Weighted cluster bounds for the extended Hubbard model of poly(2,6-naphthylene)

An infinite chain of C10H6 units is modelled by one π orbital on each of the sites A, B, C, D, E, F, G, L, M, O (carbon). Each cell's bonds, with the far end's cell offset in brackets, are of seven types:
  α: A–B, G–L, with t = 2.4
  β: A–F, E–G, with t = 2.4
  γ: B–C, L–M, with t = 2.4
  δ: C–D, M–O, with t = 2.4
  ζ: D–E, F–O, with t = 2.4
  θ: E–F, with t = 2.4
  ι: L–B(1), with t = 2.2
Coordination numbers are 2 for A, C, D, G, M and O, and 3 for B, E, F and L.

  H = Σ_bonds [−t T_ij + V q_i q_j] + Σ_sites (U/2) q_i²,

with T_ij = Σ_σ (c†_iσ c_jσ + h.c.) and q_i = n_i − 1. Here V = 4 and U = 10. Energies are in eV. There is n = 1 electron per site, and e is the ground-state energy per site. How well do clusters of 2 to 7 sites bound e from below?

Bounds are rounded outwards (lower ones down, upper ones up), and levels are rounded down unless marked “about”; a tiny safety margin can shift even round values. Unless stated otherwise, gaps and percentages come from the printed numbers.

Single bonds. Sharing each site's terms equally among its bonds writes H as a sum of two-site operators h.
  α, 2 per cell (1 = A, 2 = B): h = −2.4 T_12 + 4 q_1 q_2 + 2.5 q_1² + (5/3) q_2². Its lowest level, with two electrons, is −4.7174.
  β, 2 per cell (1 = A, 2 = F): the same h as α.
  γ, 2 per cell (1 = B, 2 = C): h = −2.4 T_12 + 4 q_1 q_2 + (5/3) q_1² + 2.5 q_2². Its lowest level, with two electrons, is −4.7174.
  δ, 2 per cell (1 = C, 2 = D): h = −2.4 T_12 + 4 q_1 q_2 + 2.5(q_1² + q_2²). Its lowest level, with two electrons, is 0.5 − 0.1√2329 ≥ −4.3260.
  ζ, 2 per cell (1 = D, 2 = E): the same h as α.
  θ, 1 per cell (1 = E, 2 = F): h = −2.4 T_12 + 4 q_1 q_2 + (5/3)(q_1² + q_2²). Its lowest level, with two electrons, is −5.1449.
  ι, 1 per cell (1 = L, 2 = B): h = −2.2 T_12 + 4 q_1 q_2 + (5/3)(q_1² + q_2²). Its lowest level, with two electrons, is −4.7460.
The minima add, so e ≥ [2 × (−4.7174) + 2 × (−4.7174) + 2 × (−4.7174) + 2 × (−4.326) + 2 × (−4.7174) − 5.1449 − 4.746]/10 ≥ −5.6283.

Upper bounds come from trial states. Uncorrelated sites, filled at random so as to minimize just the on-site terms, have energy 0. A Hartree–Fock state (local spins up to 0.28, hardly any net spin) gives e ≤ −1.7839. Matrix-product states of bond dimension 16, 40 and 100 give e ≤ −1.9866, −2.0654 and −2.0757. A gap is the distance from a lower bound to −2.0757, relative to the energy 2.0757 gained over the uncorrelated sites.

Anderson's clusters. Averaging a ground state over the lattice's symmetries keeps its energy and gives equivalent terms equal means. The equivalent sites are A ~ G, B ~ L, C ~ M, D ~ O and E ~ F. So if a cluster operator h has the same total coefficient, for each type of term, as one cell of H, then 10e = ⟨h⟩, which is at least the lowest level λ of h over all sectors of particle number and Sᶻ. Particle–hole symmetry makes a chemical potential unnecessary. A cluster's means refer to the lowest state of h, or to a mixture if there are several. Several clusters (I, II, …) may share h, and then their λ add. In equal sharing, each of them counts once for every symmetric copy that it has per cell. The table gives the lower bound on e when each total is shared equally, and when the shares are optimized. Sites are named by position, so B1 is site B of cell 1.
row | sites | shape | bonds | largest sector | equal weights | optimized | gap | seconds
(a) | B0 C0 D0; A0 B0 F0; D0 E0 F0; L0 M0 B1 | path; path; path; path | 1γ 1δ; 1α 1β; 1ζ 1θ; 1γ 1ι | 9 | −3.5185 | −3.1902 | 54% | 0.2
(b) | A0 E0 F0 O0; G0 L0 M0 B1; B0 C0 D0 E0 | star; star; path | 1β 1ζ 1θ; 1α 1γ 1ι; 1γ 1δ 1ζ | 36 | −3.1738 | −2.5732 | 24% | 0.3
(c) | A0 E0 F0 M0 O0; G0 L0 M0 O0 B1; A0 B0 C0 D0 F0 | tree; tree; path | 1β 1δ 1ζ 1θ; 1α 1γ 1δ 1ι; 1α 1β 1γ 1δ | 100 | −2.8636 | −2.4277 | 17% | 0.9
(d) | A0 E0 F0 M0 O0; G0 L0 M0 O0 B1; A0 B0 E0 F0 O0 | tree; tree; tree | 1β 1δ 1ζ 1θ; 1α 1γ 1δ 1ι; 1α 1β 1ζ 1θ | 100 | −2.9448 | −2.4533 | 18% | 0.9
(e) | A0 B0 C0 D0 E0 F0; D0 E0 G0 L0 M0 B1 | 6-ring; tree | 1α 1β 1γ 1δ 1ζ 1θ; 1α 1β 1γ 1ζ 1ι | 400 | −2.8443 | −2.4976 | 20% | 2
(f) | E0 F0 G0 L0 M0 O0 B1; A0 B0 C0 D0 E0 F0 O0 | 6-ring, one dangling site; 6-ring, one dangling site | 1α 1β 1γ 1δ 1ζ 1θ 1ι; 1α 1β 1γ 1δ 2ζ 1θ | 1225 | −2.5155 | −2.2770 | 9.7% | 5
Optimized, (c) with 5 sites beats every equal-weight row.

Number the sites as listed, from 1. Row (e) has bonds α 12, β 16, γ 23, δ 34, ζ 45, θ 56 in I and α 34, β 23, γ 45, ζ 12, ι 46 in II. In its certificate, h is the sum over rows of the coefficient times the average of the operators.
operators | equal share | mean at equal shares (uncertified) | optimized coefficient, rounded
T_ij on α bonds, total −4.8:
  I: T_12 | 1/2 | 1.55 | 0.4
  II: T_34 | 1/2 | 0.86 | −5.2
T_ij on β bonds, total −4.8:
  I: T_16 | 1/2 | 0.98 | −1.17
  II: T_23 | 1/2 | 1.12 | −3.63
T_ij on γ bonds, total −4.8:
  I: T_23 | 1/2 | 0.76 | −1.86
  II: T_45 | 1/2 | 1.06 | −2.94
T_ij on ζ bonds, total −4.8:
  I: T_45 | 1/2 | 0.76 | −3.12
  II: T_12 | 1/2 | 1.38 | −1.68
q_i² on A and G, total 10:
  I: q_1² | 1/2 | 0.43 | 0.3
  II: q_3² | 1/2 | 0.27 | 9.7
q_i² on B and L, total 10:
  I: q_2² | 1/3 | 0.44 | 0.54
  II: q_4² | 1/3 | 0.41 | 9.03
  II: q_6² | 1/3 | 0.22 | 0.43
q_i² on C and M, total 10:
  I: q_3² | 1/2 | 0.51 | 8.35
  II: q_5² | 1/2 | 0.16 | 1.65
q_i² on D and O, total 10:
  I: q_4² | 1/2 | 0.51 | 9.54
  II: q_1² | 1/2 | 0.22 | 0.46
q_i² on E and F, total 10:
  I: q_5² | 1/3 | 0.48 | 3.99
  I: q_6² | 1/3 | 0.48 | 2.44
  II: q_2² | 1/3 | 0.36 | 3.57
q_i q_j on α bonds, total 8:
  I: q_1 q_2 | 1/2 | −0.32 | 0.16
  II: q_3 q_4 | 1/2 | −0.12 | 7.84
q_i q_j on β bonds, total 8:
  I: q_1 q_6 | 1/2 | −0.23 | 0.73
  II: q_2 q_3 | 1/2 | −0.17 | 7.27
q_i q_j on γ bonds, total 8:
  I: q_2 q_3 | 1/2 | −0.20 | 3.78
  II: q_4 q_5 | 1/2 | −0.13 | 4.22
q_i q_j on ζ bonds, total 8:
  I: q_4 q_5 | 1/2 | −0.21 | 6.44
  II: q_1 q_2 | 1/2 | −0.20 | 1.56
The terms that leave no choice add −4.8 T_34 − 2.4 T_56 + 8 q_3 q_4 + 4 q_5 q_6 on I; −2.2 T_46 + 4 q_4 q_6 on II.
With 0, 1, 2, … electrons the lowest levels are about 48.27, 20.48, 3.83, −5.43, −10.80, −11.51, −11.783, −11.51, −10.80, −5.43, 3.83, 20.48, 48.27 on I; 49.73, 18.95, −0.85, −8.50, −13.190, −13.191, −13.193, −13.191, −13.190, −8.50, −0.85, 18.95, 49.73 on II. The proved minima give e ≥ [−11.7835 − 13.1928]/10 ≥ −2.4977. A separate certificate, not shown, has less rounded coefficients, and its own minima over all particle numbers give −2.4976. Equal weights let ⟨T_12⟩ in I exceed ⟨T_34⟩ in II by 0.69, and the optimum brings both to about 1.11.

Reweighting (e) gains 0.3467, or 45% of its gap at equal weights. By the unrounded bounds of separate runs, reweighting only q_i² gives 55% of that gain, only T_ij gives 23% and only q_i q_j gives 9%. Reweighting all but q_i² gives 34%, all but T_ij gives 80% and all but q_i q_j gives 93%.

The gap 0.4219 of (e) splits among the terms of H by the difference of their uncertified means:
term | coefficient per site | mean in the bound | in the best trial state | part of the gap
T_ij on α bonds | −0.48 | 1.111 | 1.300 | −0.091
T_ij on β bonds | −0.48 | 1.371 | 0.992 | 0.182
T_ij on γ bonds | −0.48 | 1.140 | 1.008 | 0.063
T_ij on δ bonds | −0.48 | 1.401 | 1.371 | 0.014
T_ij on ζ bonds | −0.48 | 1.041 | 0.959 | 0.039
T_ij on θ bonds | −0.24 | 1.261 | 1.027 | 0.056
T_ij on ι bonds | −0.22 | 0.886 | 0.548 | 0.074
q_i² on A and G | 1 | 0.404 | 0.354 | −0.050
q_i² on B and L | 1 | 0.422 | 0.387 | −0.035
q_i² on C and M | 1 | 0.380 | 0.353 | −0.027
q_i² on D and O | 1 | 0.378 | 0.347 | −0.031
q_i² on E and F | 1 | 0.448 | 0.409 | −0.039
q_i q_j on α bonds | 0.8 | −0.218 | −0.214 | 0.003
q_i q_j on β bonds | 0.8 | −0.272 | −0.168 | 0.083
q_i q_j on γ bonds | 0.8 | −0.220 | −0.166 | 0.043
q_i q_j on δ bonds | 0.8 | −0.255 | −0.218 | 0.030
q_i q_j on ζ bonds | 0.8 | −0.206 | −0.161 | 0.036
q_i q_j on θ bonds | 0.4 | −0.272 | −0.183 | 0.036
q_i q_j on ι bonds | 0.4 | −0.191 | −0.101 | 0.036

Result: −2.2770 ≤ e ≤ −2.0757 eV, a gap of 9.7%. The lower bound comes from row (f), by a separate certificate that is not shown. The best mean-field energy found, −1.7839, is too high by 0.2918 to 0.4931.